Onsager's bound for Hs³³⁺

In atomic units and in the continuum, 75 electrons around a fixed charge 108 have H = Σ (pᵢ²/2 − 108/rᵢ) + Σ 1/rᵢⱼ, with 2775 pairs. Bound the lowest energy E.

Final and intermediate bounds are rounded outwards (lower ones down, upper ones up), with their coefficients rounded in the safe direction. Gaps and percentages come from the printed numbers.

1. Bare shells. The repulsion is positive and can be dropped. The levels −5832/n², with 2n² places each, fill as 2, 8, 18, 32, 15, so E ≥ −5832·(2 + 8/4 + 18/9 + 32/16 + 15/25) ≥ −50160.

2. Screened shells. Let v = δ/(e^(δr) − 1). Lowering the centrifugal 1/r² to v² + δv makes −108v solvable (Eckart), with levels −(108/n − nδ/2)²/2 for all ℓ < n. Once n²δ ≥ 216 a level counts as 0, which is higher. Their filled sum is at least
S = −(108 − δ/2)² − 4(54 − δ)² − 9(36 − 3δ/2)² − 16(27 − 2δ)² = −46656 + 3240δ − 177δ²/2, if δ ≥ 8.64, which unbinds n = 5 and leaves 15 of the 75 at zero energy.
A cloud with potential Q(1/r − v) turns p²/2 − 108/r into Q/108 of the screened operator plus 1 − Q/108 of the bare one, and each is filled separately.

3. Onsager's inequality. The kernel (1 − e^(−μr))/r < 1/r is positive definite, and completing its square about a potential u(r)/r with u(0) = 0 gives Σ 1/rᵢⱼ ≥ Σ u(rᵢ)/rᵢ − ½∫(u′² + u″²/μ²)dr − 75μ/2. For u = Q(1 − rv) the integral term is Q²(δ + δ³/(5μ²))(15 − π²)/36, and (15 − π²)/36 < 1/7. The best μ/δ is near (4Q²/2625)^(1/3). Here and below, the rows show the best Q from a scan of integers, and a few others.
Q = 37, μ = 1.3δ: E ≥ (37/108)S − (71/108)·50160 − (1369/7 + 1369/(35·1.3²) + 75·1.3/2)δ ≥ −48960 + 842.5δ − 30.32δ², at least −43110 for δ = 14.
Q = 56, μ = 1.7δ: E ≥ (14/27)S − (13/27)·50160 − (3136/7 + 3136/(35·1.7²) + 75·1.7/2)δ ≥ −48350 + 1137δ − 45.89δ², at least −41320 for δ = 12.
Q = 75, μ = 2δ: E ≥ (25/36)S − (11/36)·50160 − (5625/7 + 5625/(35·2²) + 75·2/2)δ ≥ −47730 + 1331δ − 61.46δ², at least −40530 for δ = 11.
Q = 86, μ = 2.2δ: E ≥ (43/54)S − (11/54)·50160 − (7396/7 + 7396/(35·2.2²) + 75·2.2/2)δ ≥ −47370 + 1397δ − 70.48δ², at least −40450 for δ = 9.9.

4. A trial state. For this bound, take the filling 1s² 2p⁶ 2s² 3d¹⁰ 3s² 3p⁶ 4f¹⁴ 4s² 4p⁶ 4d¹⁰ 5g¹⁵, which needn't be the atom's own. Average over determinants and drop exchange. By Newton's theorem each pair repels by at most ⟨1/r⟩ of its later member, so each subshell sees a point charge Z* and can be hydrogenic. Within a nodeless one there is a further factor 1 − C(4n, 2n)/16ⁿ, at most 5/8 for 1s, 0.73 for 2p, 0.78 for 3d, 0.81 for 4f and 0.83 for 5g. Some combination of hydrogenic 3d and 4d is orthogonal to the 3d already chosen, and serves as 4d with energy at most −Z*²/32; likewise for 2s, 3s, 3p, 4s and 4p.
1s²: Z* = 108 − 5/16 = 107.6875, energy −2·107.6875²/2 ≤ −11596
2p⁶: Z* = 108 − 2 − 2.5·0.73 = 104.175, energy −6·104.175²/8 ≤ −8139
2s²: Z* = 108 − 8 − 0.5 = 99.5, energy −2·99.5²/8 ≤ −2475
3d¹⁰: Z* = 108 − 10 − 4.5·0.78 = 94.49, energy −10·94.49²/18 ≤ −4960
3s²: Z* = 108 − 20 − 0.5 = 87.5, energy −2·87.5²/18 ≤ −850
3p⁶: Z* = 108 − 22 − 2.5 = 83.5, energy −6·83.5²/18 ≤ −2324
4f¹⁴: Z* = 108 − 28 − 6.5·0.81 = 74.735, energy −14·74.735²/32 ≤ −2443
4s²: Z* = 108 − 42 − 0.5 = 65.5, energy −2·65.5²/32 ≤ −268
4p⁶: Z* = 108 − 44 − 2.5 = 61.5, energy −6·61.5²/32 ≤ −709
4d¹⁰: Z* = 108 − 50 − 4.5 = 53.5, energy −10·53.5²/32 ≤ −894
5g¹⁵: Z* = 108 − 60 − 7·0.83 = 42.19, energy −15·42.19²/50 ≤ −533
The sum is −35191, and rounding up, E ≤ −35190.

Result: −40450 ≤ E ≤ −35190. Relative to the trial state's total binding, 35190, the gaps are 42.5% (no repulsion) and 14.9% (Onsager). Screening with Q = 86 closes 64.9% of the first gap.

Uncertified slack: at Q = 86 and δ = 9.9 the true one-particle levels are 1s² −5416, 2s² −1071, 2p⁶ −1065, 3s² −309, 3p⁶ −303, 3d¹⁰ −291, 4s² −91, 4p⁶ −86, 4d¹⁰ −76, 4f¹⁴ −60, 5s² −31, 5p⁶ −29, 5d⁷ −24. They sum to about −27412, against (43/54)S − (11/54)·50160 ≈ −28735, so step 2 loses 1323. A numerical mean field with exchange gives −37080, which is 1890 below the trial bound. That leaves 2047 of the gap 5260 to Onsager's step and that estimate's own error.

Second case. Onsager's bound for Lv⁴¹⁺. 75 electrons around a fixed charge 116 have H = Σ (pᵢ²/2 − 116/rᵢ) + Σ 1/rᵢⱼ, with 2775 pairs.

1. Bare shells. The levels −6728/n², with 2n² places each, fill as 2, 8, 18, 32, 15, so E ≥ −6728·(2 + 8/4 + 18/9 + 32/16 + 15/25) ≥ −57870.

2. Screened shells. Their filled sum is at least
S = −(116 − δ/2)² − 4(58 − δ)² − 9(116/3 − 3δ/2)² − 16(29 − 2δ)² = −53824 + 3480δ − 177δ²/2, if δ ≥ 9.28, which unbinds n = 5 and leaves 15 of the 75 at zero energy.

3. Onsager's inequality. The kernel (1 − e^(−μr))/r < 1/r is positive definite, and completing its square about a potential u(r)/r with u(0) = 0 gives Σ 1/rᵢⱼ ≥ Σ u(rᵢ)/rᵢ − ½∫(u′² + u″²/μ²)dr − 75μ/2. The best μ/δ is near (4Q²/2625)^(1/3).
Q = 37, μ = 1.3δ: E ≥ (37/116)S − (79/116)·57870 − (1369/7 + 1369/(35·1.3²) + 75·1.3/2)δ ≥ −56580 + 842.5δ − 28.23δ², at least −50300 for δ = 15.
Q = 56, μ = 1.7δ: E ≥ (14/29)S − (15/29)·57870 − (3136/7 + 3136/(35·1.7²) + 75·1.7/2)δ ≥ −55920 + 1137δ − 42.73δ², at least −48370 for δ = 13.
Q = 75, μ = 2δ: E ≥ (75/116)S − (41/116)·57870 − (5625/7 + 5625/(35·2²) + 75·2/2)δ ≥ −55260 + 1331δ − 57.22δ², at least −47530 for δ = 12.
Q = 82, μ = 2.2δ: E ≥ (41/58)S − (17/58)·57870 − (6724/7 + 6724/(35·2.2²) + 75·2.2/2)δ ≥ −55010 + 1377δ − 62.57δ², at least −47440 for δ = 11.

4. A trial state.
1s²: Z* = 116 − 5/16 = 115.6875, energy −2·115.6875²/2 ≤ −13383
2p⁶: Z* = 116 − 2 − 2.5·0.73 = 112.175, energy −6·112.175²/8 ≤ −9437
2s²: Z* = 116 − 8 − 0.5 = 107.5, energy −2·107.5²/8 ≤ −2889
3d¹⁰: Z* = 116 − 10 − 4.5·0.78 = 102.49, energy −10·102.49²/18 ≤ −5835
3s²: Z* = 116 − 20 − 0.5 = 95.5, energy −2·95.5²/18 ≤ −1013
3p⁶: Z* = 116 − 22 − 2.5 = 91.5, energy −6·91.5²/18 ≤ −2790
4f¹⁴: Z* = 116 − 28 − 6.5·0.81 = 82.735, energy −14·82.735²/32 ≤ −2994
4s²: Z* = 116 − 42 − 0.5 = 73.5, energy −2·73.5²/32 ≤ −337
4p⁶: Z* = 116 − 44 − 2.5 = 69.5, energy −6·69.5²/32 ≤ −905
4d¹⁰: Z* = 116 − 50 − 4.5 = 61.5, energy −10·61.5²/32 ≤ −1181
5g¹⁵: Z* = 116 − 60 − 7·0.83 = 50.19, energy −15·50.19²/50 ≤ −755
The sum is −41519, and rounding up, E ≤ −41510.

Result: −47440 ≤ E ≤ −41510. Relative to the trial state's total binding, 41510, the gaps are 39.4% (no repulsion) and 14.3% (Onsager). Screening with Q = 82 closes 63.8% of the first gap.

Uncertified slack: at Q = 82 and δ = 11 the true one-particle levels are 1s² −6288, 2s² −1274, 2p⁶ −1267, 3s² −392, 3p⁶ −385, 3d¹⁰ −372, 4s² −134, 4p⁶ −129, 4d¹⁰ −118, 4f¹⁴ −101, 5s² −56, 5p⁶ −53, 5d⁷ −47. They sum to about −33935, against (41/58)S − (17/58)·57870 ≈ −35520, so step 2 loses 1585. A numerical mean field with exchange gives −43659, which is 2149 below the trial bound. That leaves 2196 of the gap 5930 to Onsager's step and that estimate's own error.